Effective mass along ∇x from the ground state's density, in a base-centred monoclinic lattice with space group C2

In the infinite continuum, H = −∇² + (∇²√ρ)/√ρ has ground state √ρ, where

ρ = 1 − 0.3 C₁ + 0.3 C₂ + 0.2 C₃
C₁ = cos x cos y
C₂ = cos x sin y
C₃ = cos(x − z) cos y

The coordinates are the phases of the reciprocal basis vectors, in which ∇² = ∂x² + 0.5∂x∂z + 1.25∂y² + 1.5∂z². For small k along ∇x the lowest band is φ|k|². Bound φ = m/m*, which is also a mean-field condensate's superfluid fraction at this density.

Bounds are rounded outwards (lower ones down, upper ones up). Percentages come from the printed numbers.

For periodic u, the state √ρ exp(iκ(x + u)) has energy κ²J, where J = ⟨ρ|∇(x + u)|²⟩ is a mean over the cell. The best u is exact to order κ², so φ = min J. Subdividing the cell proves 0.41 ≤ ρ ≤ 1.59, so φ ≥ 0.41. By Cauchy–Schwarz, any conserved current also gives a lower bound. A uniform one gives φ ≥ 1/⟨1/ρ⟩ ≥ 0.93. At fixed x, ρ averages to 1, so no u(x) improves on φ ≤ 1.

Any u has a residual r = ∇·ρ∇(x + u), and correcting it would lower J by exactly ⟨r (−∇·ρ∇)⁻¹ r⟩. Replacing ρ there by its extremes puts the minimum between J − R/0.41 and J − R/1.59, where R = ⟨r (−∇²)⁻¹ r⟩. These 14 waves are needed, with −∇²f = tf:

wave | t | mean square
f₁ = sin x sin y | 2.25 | 1/4
f₂ = sin x cos y | 2.25 | 1/4
f₃ = sin(x − z) cos y | 3.25 | 1/4
f₄ = sin z | 1.5 | 1/2
f₅ = sin 2x | 4 | 1/2
f₆ = sin(2x − z) | 4.5 | 1/2
f₇ = sin 2y sin z | 6.5 | 1/4
f₈ = cos 2y sin z | 6.5 | 1/4
f₉ = sin(2x − 2z) | 8 | 1/2
f₁₀ = sin 2x sin 2y | 9 | 1/4
f₁₁ = sin 2x cos 2y | 9 | 1/4
f₁₂ = sin(2x − z) sin 2y | 9.5 | 1/4
f₁₃ = sin(2x − z) cos 2y | 9.5 | 1/4
f₁₄ = sin(2x − 2z) cos 2y | 13 | 1/4

∇x·∇C₁ = −f₂, ∇x·∇C₂ = −f₁ and ∇x·∇C₃ = −0.75 f₃. So u = 0 has r = −0.3 f₁ + 0.3 f₂ − 0.15 f₃ and R = 0.3²×(1/4)/2.25 + 0.3²×(1/4)/2.25 + 0.15²×(1/4)/3.25 ≈ 0.0217308, giving 0.946 ≤ φ ≤ 0.987. Next vary u in f₁, f₂ and f₃.

−∇·(C₁∇f₁) = (9/8) f₁₀
−∇·(C₂∇f₁) = (1/2) f₅ − (9/8) f₁₁
−∇·(C₃∇f₁) = (11/16) f₇ + (17/16) f₁₂
−∇·(C₁∇f₂) = (1/2) f₅ + (9/8) f₁₁
−∇·(C₂∇f₂) = (9/8) f₁₀
−∇·(C₃∇f₂) = (1/16) f₄ + (7/16) f₆ + (11/16) f₈ + (17/16) f₁₃
−∇·(C₁∇f₃) = −(5/16) f₄ + (11/16) f₆ − (15/16) f₈ + (21/16) f₁₃
−∇·(C₂∇f₃) = −(15/16) f₇ + (21/16) f₁₂
−∇·(C₃∇f₃) = f₉ + (13/8) f₁₄

With coefficients c₁, c₂ and c₃, J = 1 + 0.15 c₁ − 0.15 c₂ + 0.075 c₃ + 0.5625 c₁² + 0.5625 c₂² + 0.8125 c₃². Near its minimum, u = −0.13 f₁ + 0.13 f₂ − 0.05 f₃ has J ≈ 0.97829 and
r = −0.0075 f₁ + 0.0075 f₂ + 0.0125 f₃ + 0.0030625 f₄ + 0.039 f₅ − 0.0216875 f₆ + 0.0038125 f₇ − 0.0038125 f₈ + 0.01 f₉ − 0.08775 f₁₀ + 0.0473125 f₁₂ − 0.0473125 f₁₃ + 0.01625 f₁₄.
Then R ≈ 0.000614 (its largest parts being 35% from f₁₀, 31% from f₅ and 9.6% from f₁₃), so 0.9767 ≤ φ ≤ 0.9780. The best u has the symmetry of ∇x·∇ρ, and all such waves up to a cutoff give:

symmetrized waves in u | J ≤ | φ ≥ | φ ≤ | width/(1 − φ) | time
5 with t ≤ 3.25 | 0.9783 | 0.9768 | 0.9779 | 4.9% | 5 ms
13 with t ≤ 6.5 | 0.97802 | 0.97712 | 0.97779 | 3.0% | 1 ms
30 with t ≤ 11.5 | 0.977631 | 0.977584 | 0.977619 | 0.16% | 1 ms
67 with t ≤ 19.5 | 0.977619 | 0.977598 | 0.977613 | 0.067% | 6 ms
150 with t ≤ 34.25 | 0.97760877 | 0.97760820 | 0.97760862 | 0.0019% | 8 ms

So 1.02290423 ≤ m*/m ≤ 1.02290468. Second order in ρ − 1 gives 1 − 0.0217308, which is provably too high, by about 3.0% of 1 − φ. Along ∇y, φ lies in [0.9701, 0.9702], so that direction is heavier. Along ∇z, φ lies in [0.9958, 0.9959], so that direction is lighter.

Changing the modulation gives:

ρ | second order | certified φ
1 − 0.15 C₁ + 0.15 C₂ + 0.1 C₃ | 0.9946 | [0.9945, 0.9946]
1 + 0.3 C₂ + 0.2 C₃ | 0.9883 | [0.9880, 0.9881]
1 − 0.3 C₁ + 0.2 C₃ | 0.9883 | [0.9880, 0.9881]
1 − 0.3 C₁ + 0.3 C₂ | 0.9800 | [0.9795, 0.9796]